An electron around a charged core in a ring with a magnetic field and a Neumann wall: local-energy bounds

In effective atomic units, H = ½(−i∇ + A)² − 1/r acts in the 2D continuum region 2 < r < 4, with ψ = 0 at r = 2 and ∂ψ/∂r = 0 at r = 4. The vector potential A_φ = 0.125r describes a uniform field B = 0.25. States go as e^(imφ). Bound E, the lowest level with m = −2, from both sides. Levels are counted within that sector.

Bounds, including intermediate ones, are rounded outwards (lower ones down, upper ones up). Gaps and shortfalls come from the printed numbers.

Here ½(m/r + A_φ)² = 2/r² − 0.25 + 0.0078125r². Since −1/r − 0.25 + 0.0078125r² ≥ −0.72, and the lowest level without it is at least 0.4093, E ≥ −0.3107.

Put r = 2 + 2x and write the radial function as f(x). On 0 < x < 1,
  Hf = [−(4 + 8x + 4x²)f″ − (4 + 4x)f′ − (7 + 28x + 2x² − 4x³ − x⁴)f]/(32 + 64x + 32x²).
The boundary conditions are f(0) = 0 and f′(1) = 0. If f > 0 inside, E lies between the extremes of the local energy e = Hf/f (Barta). For e to stay finite, f needs f″(0) = −f′(0).

Degree 2 allows:
  f = x(2 − x) = 2x − x²,
  f′ = 2 − 2x,
  f″ = −2,
  (32 + 64x + 32x²)·Hf = 2x − 33x² + 24x³ + 10x⁴ − 2x⁵ − x⁶,
  e = (2 − 33x + 24x² + 10x³ − 2x⁴ − x⁵)/(64 + 96x − 32x³).
Expand both polynomials in x^j(1 − x)^(5 − j):
j | numerator | denominator | ratio
0 | 2 | 64 | 0.031
1 | −23 | 416 | −0.055
2 | −88 | 1024 | −0.086
3 | −96 | 1184 | −0.081
4 | −32 | 640 | −0.050
5 | 0 | 128 | 0.000
The denominators are positive, so f has no other zero and e is a weighted mean of the ratios. Rows 2 and 0, rounded outwards, prove −0.086 ≤ E ≤ 0.032.

Degree 8 does better:
  f = x(120 − 60x + 12x² − 50x³ + 73x⁴ − 56x⁵ + 25x⁶ − 5x⁷) = 120x − 60x² + 12x³ − 50x⁴ + 73x⁵ − 56x⁶ + 25x⁷ − 5x⁸,
  f′ = 120 − 120x + 36x² − 200x³ + 365x⁴ − 336x⁵ + 175x⁶ − 40x⁷,
  f″ = −120 + 72x − 600x² + 1460x³ − 1680x⁴ + 1050x⁵ − 280x⁶,
  (32 + 64x + 32x²)·Hf = −168x − 300x² + 684x³ − 2606x⁴ + 4029x⁵ − 1480x⁶ − 1441x⁷ + 969x⁸ − 61x⁹ + 54x¹⁰ + 5x¹¹ − 5x¹²,
  e = (−168 − 300x + 684x² − 2606x³ + 4029x⁴ − 1480x⁵ − 1441x⁶ + 969x⁷ − 61x⁸ + 54x⁹ + 5x¹⁰ − 5x¹¹)/(3840 + 5760x + 384x² − 2752x³ − 480x⁴ + 1280x⁵ − 448x⁶ − 352x⁷ + 480x⁸ − 160x⁹).
Expand both polynomials in x^j(1 − x)^(11 − j):
j | numerator | denominator | ratio
0 | −168 | 3840 | −0.04375
1 | −2148 | 48000 | −0.04475
2 | −11556 | 269184 | −0.04293
3 | −37670 | 893504 | −0.04216
4 | −83635 | 1949728 | −0.04290
5 | −129405 | 2936800 | −0.04406
6 | −138680 | 3117024 | −0.04449
7 | −102097 | 2332352 | −0.04377
8 | −51380 | 1206336 | −0.04259
9 | −17400 | 410976 | −0.04234
10 | −3616 | 83072 | −0.04353
11 | −320 | 7552 | −0.04237
Rows 1 and 3, rounded outwards, prove −0.04475 ≤ E ≤ −0.04215. Subdivision sharpens that to −0.04399 ≤ E ≤ −0.04237, with e least near x = 0.04.

The next level in the sector is Δ ≈ 2.46 higher. Polynomials fitted to flatten e about a numerical solution's energy, checked exactly, give:
degree | lower | upper | gap/Δ | seconds
4 | −0.074 | 0.024 | 0.040 | 0.007
6 | −0.0473 | −0.0384 | 0.0036 | 0.01
8 | −0.04334 | −0.04285 | 2.0e-4 | 0.01
10 | −0.043117 | −0.043092 | 1.0e-5 | 0.02
13 | −0.04310474 | −0.04310449 | 1.0e-7 | 0.02

At E ≈ −0.04310 the eigenfunction's series begins x − 0.5x² + 0.0991x³ − 0.425x⁴ + 0.693x⁵, and f/120 begins x − 0.5x² + 0.1x³ − 0.417x⁴ + 0.608x⁵. The printed f of degree 8 has ⟨r⟩ ≈ 3.424, against 3.424 for the eigenfunction (both uncertified). Its bounds are 6.6e-4 Δ apart, while its mean energy is only 1.2e-8 Δ above E (from unrounded values). The comparison bound falls short of the best upper bound by 0.11 Δ (potential's minimum).

The sector's lowest level of H + g/r is concave in g, with slope ⟨1/r⟩. Local-energy bounds put it above −0.013434 at g = 0.1, above −0.072789 at g = −0.1 and below −0.043104 at g = 0. The two chords give 0.29670 ≤ ⟨1/r⟩ ≤ 0.29685.